Free energy of the hard-core lattice gas on a two-dimensional net with coordination 2, 3 and 8

The infinite net has sites A, B, C and D in each cell (x,y). The bonds are A–C, A–C(1,0), A–C(0,−1), B–C, B–C(−1,0), C–D, C–D(1,0), C–D(0,−1) and their translates, where a bare letter means cell 0. Each site holds n = 0 or 1 particles. The Boltzmann weight has a factor (1 − nᵢnⱼ) for each bond and 5^nᵢ for each site. Z sums these weights on a box of N sites with free boundaries. Bound p = lim (ln Z)/N, which is −βf per site.

Bounds are rounded outwards (lower ones down, upper ones up), and the gaps between them come from the printed numbers.

Give the states 0, 1 independent probabilities (1/6, 5/6) on A, B and D; (1, 0) on C, which breaks no exclusion. By Gibbs–Bogoliubov, p is at least any state's entropy plus its mean log weight, here 0.33792 + (5/8) ln 5, so p ≥ 1.3438.

Order the sites by y, then x, then letter, and write the weight as a product of one factor W per site, which depends on that site and on a few earlier ones, its shield. Summing over the last site turns its W into a number R(shield), and so on backwards, so each site multiplies Z by between min R and max R. Moving a positive factor from some sites in one W to their translates in another leaves p unchanged, and can make R more even. Each site is numbered 0, and its shield 1, 2, … is the first k of its list, but always includes those before the semicolon, with which it interacts.
A: C(0,−1); D(1,−1), A(−1,0), D(0,−1), C(−1,0), C(1,−1)
B: C(−1,0); A, A(−1,0), D(0,−1), D(1,−1), C(1,−1)
C: B, A, A(−1,0), D(0,−1); C(−1,0), D(1,−1)
D: C, C(−1,0); D(−1,0), C(−2,0), D(−2,0), A
States that break an exclusion within the shield cannot occur, and are left out.

With nothing moved, only the sites that interact with site 0 matter.
A: W = (1 − n₀n₁) · 5^n₀, so R(0) = 1 + 5 = 6, R(1) = 1.
B: W = (1 − n₀n₁) · 5^n₀, so R(0) = 1 + 5 = 6, R(1) = 1.
C: W = (1 − n₀n₁)(1 − n₀n₂)(1 − n₀n₃)(1 − n₀n₄) · 5^n₀, so R(0000) = 1 + 5 = 6, and otherwise R = 1.
D: W = (1 − n₀n₁)(1 − n₀n₂) · 5^n₀, so R(00) = 1 + 5 = 6, R(01) = R(10) = R(11) = 1.
Hence 1 × 1 × 1 × 1 ≤ e^(4p) ≤ 6 × 6 × 6 × 6, and 0.000 ≤ p ≤ 1.792.

At k = 1, move factors from 1 of A to 0 of C; 1 of B to 0 of C; 1 of D to 0 of C and 2 of D to 0 of C.
A: W = (1 − n₀n₁) · 5^n₀ · 6^n₁, and R = 1 + 5 = 6 always.
B: W = (1 − n₀n₁) · 5^n₀ · 6^n₁, and R = 1 + 5 = 6 always.
C: W = (1 − n₀n₁)(1 − n₀n₂)(1 − n₀n₃)(1 − n₀n₄) · 5^n₀ · (1/6)^(2n₀) · (2/5)^(2n₀), so R(0000) = 1 + 1/45 = 46/45, and otherwise R = 1.
D: W = (1 − n₀n₁)(1 − n₀n₂) · 5^n₀ · (5/2)^(n₁ + n₂), so R(00) = 1 + 5 = 6, R(01) = R(10) = 5/2, R(11) = 25/4.
Hence 6 × 6 × 1 × 5/2 ≤ e^(4p) ≤ 6 × 6 × 46/45 × 25/4, and 1.124 ≤ p ≤ 1.360.

At k = 5, move factors from 1 of A to 0 of C; 1 of B to 0 of C; 2 of C to 0 of A; 5 of C to 0 of C; 4 of C to 0 of D; 1 of D to 0 of C; 2 of D to 0 of C and 1,2 of D to 0,5 of C.
A: With the exclusion already obeyed on 1–2, 1–4 and 3–5, W = (1 − n₀n₁) · 5^n₀ · (119/20)^n₁ · (124/125)^n₀, so R(10000) = R(10001) = R(10100) = 119/20, and otherwise R = 149/25.
B: With the exclusion already obeyed on 1–3, W = (1 − n₀n₁) · 5^n₀ · 6^n₁, and R = 1 + 5 = 6 always.
C: With the exclusion already obeyed on 1–5 and 3–5, W = (1 − n₀n₁)(1 − n₀n₂)(1 − n₀n₃)(1 − n₀n₄) · 5^n₀ · (20/119)^(3n₀ − n₀n₅) · (1/6)^n₀ · (125/124)^(n₀ + n₂ + n₄ − n₅), so R(00000) = 1 + 0.0040 = 1.0040, R(00001) = 0.9920 + 0.0235 = 1.0155, R(00011) = R(00100) = R(01001) = R(10000) = R(10100) = 1.0000, R(01010) = R(01110) = R(11010) = R(11110) = 1.0162, and otherwise R = 1.0081.
D: With the exclusion already obeyed on 2–3, 3–4 and 4–5, W = (1 − n₀n₁)(1 − n₀n₂) · 5^n₀ · (124/125)^n₀ · (119/20)^(n₁ − n₁n₂ + n₂), so R(00000) = R(00001) = R(00010) = R(00100) = R(00101) = 1 + 124/25 = 149/25, and otherwise R = 119/20.
Hence, rounding outwards, 119/20 × 6 × 1.0000 × 119/20 ≤ e^(4p) ≤ 149/25 × 6 × 1.0162 × 149/25, and 1.3396 ≤ p ≤ 1.3445.

Next, arbitrary moved factors are optimized for each side separately, the lower one by a local search. The upper bound is then the Markov entropy decomposition, which replaces the entropy per site by that of a site given its shield. Gaps are relative to Δ ≈ 1.34, the midpoint of the best bounds.
k | shield states | p ≥ | p ≤ | gap/Δ | time
1 | 24 | 1.34381 | 1.34480 | 0.074% | 0.3 s
2 | 27 | 1.34381 | 1.34399 | 0.013% | 0.3 s
3 | 34 | 1.343819 | 1.343848 | 0.0022% | 0.5 s
4 | 48 | 1.3438196 | 1.3438242 | 0.00034% | 0.5 s
6 | 124 | 1.343820346 | 1.343820352 | 4.5×10⁻⁷% | 0.5 s

The Bethe approximation, 1.343820346, is not excluded by the bounds. At k = 6, the upper bound is 1.792 with nothing moved, 1.344795 with one-site factors, 1.3438466 with pairs, 1.34382410 with triples and 1.343820352 with four-site factors, as with all factors.

The local distribution that attains the k = 6 upper bound has, uncertified, ⟨nᵢ⟩ = 0.625, against 0.625 in the product state. With the weight 5^(nᵢ) changed to w^(nᵢ), w = 2500/501 gives p ≤ 1.342571817 and w = 501/100 gives p ≤ 1.345069303. As p is convex in ln w, with slope ⟨nᵢ⟩, chords to p ≥ 1.343820346 prove 0.62488 ≤ ⟨nᵢ⟩ ≤ 0.62511, averaged over sites. For the entropy s = p − ⟨nᵢ⟩ ln(5) that means 0.33774 ≤ s ≤ 0.33812, out of ln 2 = 0.693.